Certified correlations of the spin-½ XY chain

Each site n ∈ ℤ has a spin Sₙ of length ½ (ħ = 1), and

H = Σₙ [SˣₙSˣₙ₊₁ + 0.5 SʸₙSʸₙ₊₁].

Bound the mean of O = SˣₙSˣₙ₊₁, averaged over n, in every ground state, and then other correlations.

Bounds are rounded outwards (lower ones down, upper ones up). Widths come from the printed bounds.

The spectrum of O runs from −0.25 to 0.25. A matrix-product state of bond dimension χ = 16 has energy at most U = −0.2658 per site. A ground state of H is a trial state for H + tΣₙO, so if that operator's energy is at least L(t), then t⟨O⟩ ≥ L(t) − U.

For t = 2, that operator is the sum of the translates of

K = 1.5 Sˣ₁Sˣ₂ + 1.5 Sˣ₂Sˣ₃ + 0.25 Sʸ₁Sʸ₂ + 0.25 Sʸ₂Sʸ₃.

The sectors of K begin at −√37/8 ≈ −0.7603 for even parity under Π(−1)^(s − m) and −√37/8 ≈ −0.7603 for odd. So ⟨O⟩ ≥ (−0.761 + 0.2658)/2 ≥ −0.248.

For t = −0.5, take

K = 0.25 Sˣ₁Sˣ₂ + 0.25 Sˣ₂Sˣ₃ + 0.25 Sʸ₁Sʸ₂ + 0.25 Sʸ₂Sʸ₃.

The sectors of K begin at −√2/8 ≈ −0.177 for even parity and −√2/8 ≈ −0.177 for odd. So ⟨O⟩ ≤ (−0.177 + 0.2658)/(−0.5) ≤ −0.177.

Averaged over translations, any state's density matrix on S₁…S₇ has equal marginals on its first and last six spins. Minimizing the energy over all such matrices, at round values of t picked with hindsight from the optimization below, gives:

t | L(t) | ⟨O⟩
−0.5 | −0.164 | ≤ −0.203
−0.2 | −0.2221 | ≤ −0.218
−0.1 | −0.2442 | ≤ −0.216
0.1 | −0.2903 | ≥ −0.245
0.2 | −0.3139 | ≥ −0.241
0.5 | −0.386 | ≥ −0.241

With t optimized for each side, and shown rounded, the interval closes as follows. Each row rests on separate certificates, which are not printed. At infinite t, H drops out, which leaves a bound on O alone, such as an end of its spectrum. Widths are fractions of the operator's spectral range.

cluster | L(0) | best t (lower, upper) | ⟨O⟩ | width | time
S₁S₂ | −0.37501 | ∞, −1.0 | −0.25 to −0.140 | 22% | 0.04 s
S₁S₂S₃ | −0.280 | 2.3, −0.492 | −0.248 to −0.178 | 14% | 0.04 s
S₁…S₄ | −0.280 | 2.3, −0.492 | −0.248 to −0.178 | 14% | 0.06 s
S₁…S₅ | −0.2694 | 0.64, −0.28 | −0.243 to −0.205 | 7.6% | 0.09 s
S₁…S₆ | −0.2694 | 0.64, −0.28 | −0.243 to −0.205 | 7.6% | 0.1 s
S₁…S₇ | −0.2670 | 0.31, −0.182 | −0.240 to −0.219 | 4.2% | 1 s

Without any U, S₁…S₇ allows −0.25 to 0.25; with U = −0.24999 (χ = 1), −0.25 to −0.173.

The same method bounds other means. The last two columns, from the density matrix that gives L(0) and from the trial state, are uncertified.

operator | spectral range | proved on S₁…S₇ | width | at L(0) | trial state
SˣₙSˣₙ₊₁ | 0.5 | −0.240 to −0.219 | 4.2% | −0.231 | −0.234
SʸₙSʸₙ₊₁ | 0.5 | −0.094 to −0.052 | 8.4% | −0.073 | −0.065
SᶻₙSᶻₙ₊₁ | 0.5 | −0.085 to −0.049 | 7.2% | −0.067 | −0.060
SˣₙSˣₙ₊₂ | 0.5 | 0.191 to 0.230 | 7.8% | 0.213 | 0.218
SᶻₙSᶻₙ₊₂ | 0.5 | −0.014 to 0.015 | 5.8% | 0.000 | 0.000
SʸₙSʸₙ₊₂ | 0.5 | 0.004 to 0.040 | 7.2% | 0.021 | 0.017
SˣₙSˣₙ₊₃ | 0.5 | −0.230 to −0.188 | 8.4% | −0.211 | −0.217
SᶻₙSᶻₙ₊₃ | 0.5 | −0.021 to 0.007 | 5.6% | −0.006 | −0.002
SʸₙSʸₙ₊₃ | 0.5 | −0.034 to 0.004 | 7.6% | −0.014 | −0.006

The signs of ⟨SᶻₙSᶻₙ₊₂⟩, ⟨SᶻₙSᶻₙ₊₃⟩ and ⟨SʸₙSʸₙ₊₃⟩ stay open.